Eight strictly correlated electrons in a harmonic dot

In the continuous plane, eight electrons have the angle-averaged density ρ of oscillator orbitals of unit length. By radial nodes and angular momentum, the occupations are 1 in (0, 0), 2 in (0, 1), 2 in (0, 2), 1 in (1, 0) and 2 in (0, 3). Pairs at distance d repel with w = 1/√(d² + 1). V is the least mean repulsion of any plan, a joint distribution of the 8 positions with density ρ.

Bounds on V are rounded outwards (lower ones down, upper ones up), and percentages come from the printed numbers.

A first bound uses only ∫r²ρ = 1·1 + 2·2 + 2·3 + 1·3 + 2·4 = 22. As Σ_{i<j} d² = 8Σ|r_i|² − |Σr_i|², the mean d² of the 28 pairs is at most (2/7)·22 ≈ 6.29, and since w is falling and convex in d², V is at least 28 times w at that d²: V ≥ 10.3.

Upper bounds. The mean number N(r) within r is 1, 2, … at r = 0.774, 1.11, 1.35, 1.55, 1.75, 1.97, 2.25. Cut ρ into 1600 thin annuli of equal weight, deal them into 200 equally likely configurations, optimize each one's angles and rotate it at random. Placing electrons at N(r) = t, 1 + t, 2 + t, … for 0 < t < 1 gives V ≤ 11.8955, the zigzag t, 2 − t, 2 + t, 4 − t, 4 + t, … gives 11.8719, and annealing the deal gives 11.8678 (3 s).

Lower bounds. Suppose w ≥ g = u(r) + u(r′) + Σ_{l≤L} K_l(r, r′) cos lθ at all radii and mutual angles θ, where each kernel K_l is positive semidefinite. Summed over all pairs and self-pairs, its term is a sum of squared multipole moments, which average at least those of ρ (zero for l > 0). So V ≥ 7∫ρu + ½∬ρρK₀ − ½Σ∫ρK_l(r, r). A semidefinite program finds g in 18 radial splines, and interval arithmetic checks it everywhere, lowering it slightly where needed. Gaps to the best plan are relative to its repulsion:
L | unknowns | V ≥ | gap | time | g at r = r′ = 1.6
0 | 171 | 9.1719 | 23% | 4 s | 0.298
1 | 342 | 11.1730 | 5.9% | 5 s | 0.402 + 0.140 cos θ
2 | 513 | 11.7004 | 1.4% | 6 s | 0.447 + 0.197 cos θ + 0.048 cos 2θ
3 | 684 | 11.8366 | 0.26% | 8 s | 0.469 + 0.228 cos θ + 0.071 cos 2θ + 0.017 cos 3θ
4 | 855 | 11.8634 | 0.037% | 10 s | 0.479 + 0.244 cos θ + 0.084 cos 2θ + 0.027 cos 3θ + 0.006 cos 4θ
6 | 1197 | 11.8640 | 0.032% | 13 s | 0.481 + 0.247 cos θ + 0.086 cos 2θ + 0.029 cos 3θ + 0.007 cos 4θ + 0.001 cos 5θ
Terms of g under 0.0005 in size are left out.

So 11.8640 ≤ V ≤ 11.8678. What follows is uncertified.

The bound's derivative approximates the Kantorovich potential v = δV/δρ; a trap −v would balance the repulsion. The last three columns are averages over the best plan, for an electron at r and for the count within r:
r | N(r) | ρ | v − v(2.7) | outward force | distance to nearest neighbour | count's variance
0.32 | 0.20 | 0.58 | 1.57 | 0.19 | 1.4 | 0.16
0.58 | 0.59 | 0.51 | 1.50 | 0.34 | 1.4 | 0.24
0.91 | 1.35 | 0.50 | 1.36 | 0.52 | 1.4 | 0.26
1.1 | 1.96 | 0.52 | 1.25 | 0.65 | 1.4 | 0.25
1.3 | 2.77 | 0.55 | 1.11 | 0.76 | 1.5 | 0.59
1.5 | 3.73 | 0.53 | 0.952 | 0.83 | 1.4 | 0.25
1.6 | 4.24 | 0.51 | 0.869 | 0.85 | 1.4 | 0.36
1.8 | 5.25 | 0.43 | 0.698 | 0.85 | 1.5 | 1.28
1.9 | 5.72 | 0.38 | 0.613 | 0.84 | 1.5 | 1.12
2.1 | 6.52 | 0.27 | 0.447 | 0.81 | 1.6 | 0.47
2.4 | 7.35 | 0.13 | 0.213 | 0.74 | 1.7 | 0.23
2.7 | 7.77 | 0.052 | 0 | 0.67 | 1.9 | 0.18

How closely the rounded series for g follow w at r = r′ = 1.6 (rounded and not yet lowered, they can slightly exceed it):
θ | w | L = 1 | L = 2 | L = 4 | L = 6
15° | 0.923 | 0.537 | 0.679 | 0.810 | 0.818
30° | 0.770 | 0.523 | 0.642 | 0.729 | 0.734
45° | 0.633 | 0.501 | 0.586 | 0.626 | 0.627
60° | 0.530 | 0.472 | 0.522 | 0.529 | 0.530
75° | 0.457 | 0.438 | 0.456 | 0.453 | 0.454
90° | 0.404 | 0.402 | 0.399 | 0.401 | 0.402
105° | 0.366 | 0.366 | 0.354 | 0.365 | 0.366
120° | 0.339 | 0.332 | 0.325 | 0.339 | 0.340
150° | 0.308 | 0.281 | 0.300 | 0.307 | 0.307
180° | 0.298 | 0.262 | 0.298 | 0.298 | 0.297

Each program's dual is a relaxed pair distribution. In any plan 8 + 2⟨Σ_{i<j} cos lθ⟩ is a mean square, but these distributions need to keep it nonnegative only for l ≤ L:
l | L = 1 | L = 2 | L = 4 | L = 6 | plan
1 | 0.3 | 0.2 | 0.1 | 0.05 | 0.04
2 | −42 | 1.2 | 1.6 | 1.7 | 1.8
3 | 28 | −35 | 0.8 | 0.8 | 0.2
4 | 46 | 36 | 1.1 | 1.2 | 2.1
5 | −19 | 13 | −2.1 | 0.7 | 0.3
6 | −17 | 32 | 28 | 24 | 25

Some of the plan's configurations, as radii and angles from the outermost, with their repulsion before rounding:
3.1 at 0°, 1.7 at 165°, 1.6 at 280°, 1.6 at 107°, 1.6 at 223°, 1.4 at 50°, 1.1 at 338°, 0.23 at 169°: repulsion 11.8
2.6 at 0°, 1.9 at 165°, 1.8 at 277°, 1.7 at 103°, 1.4 at 223°, 1.3 at 47°, 1.0 at 328°, 0.40 at 154°: repulsion 11.9
2.4 at 0°, 2.0 at 169°, 1.9 at 278°, 1.9 at 102°, 1.3 at 225°, 1.2 at 48°, 0.95 at 324°, 0.53 at 146°: repulsion 11.9
2.5 at 0°, 2.3 at 179°, 1.6 at 115°, 1.6 at 294°, 1.5 at 238°, 1.5 at 59°, 0.75 at 351°, 0.64 at 172°: repulsion 11.9
2.2 at 0°, 2.1 at 81°, 2.1 at 183°, 2.0 at 258°, 1.2 at 131°, 1.2 at 311°, 0.89 at 39°, 0.73 at 220°: repulsion 11.8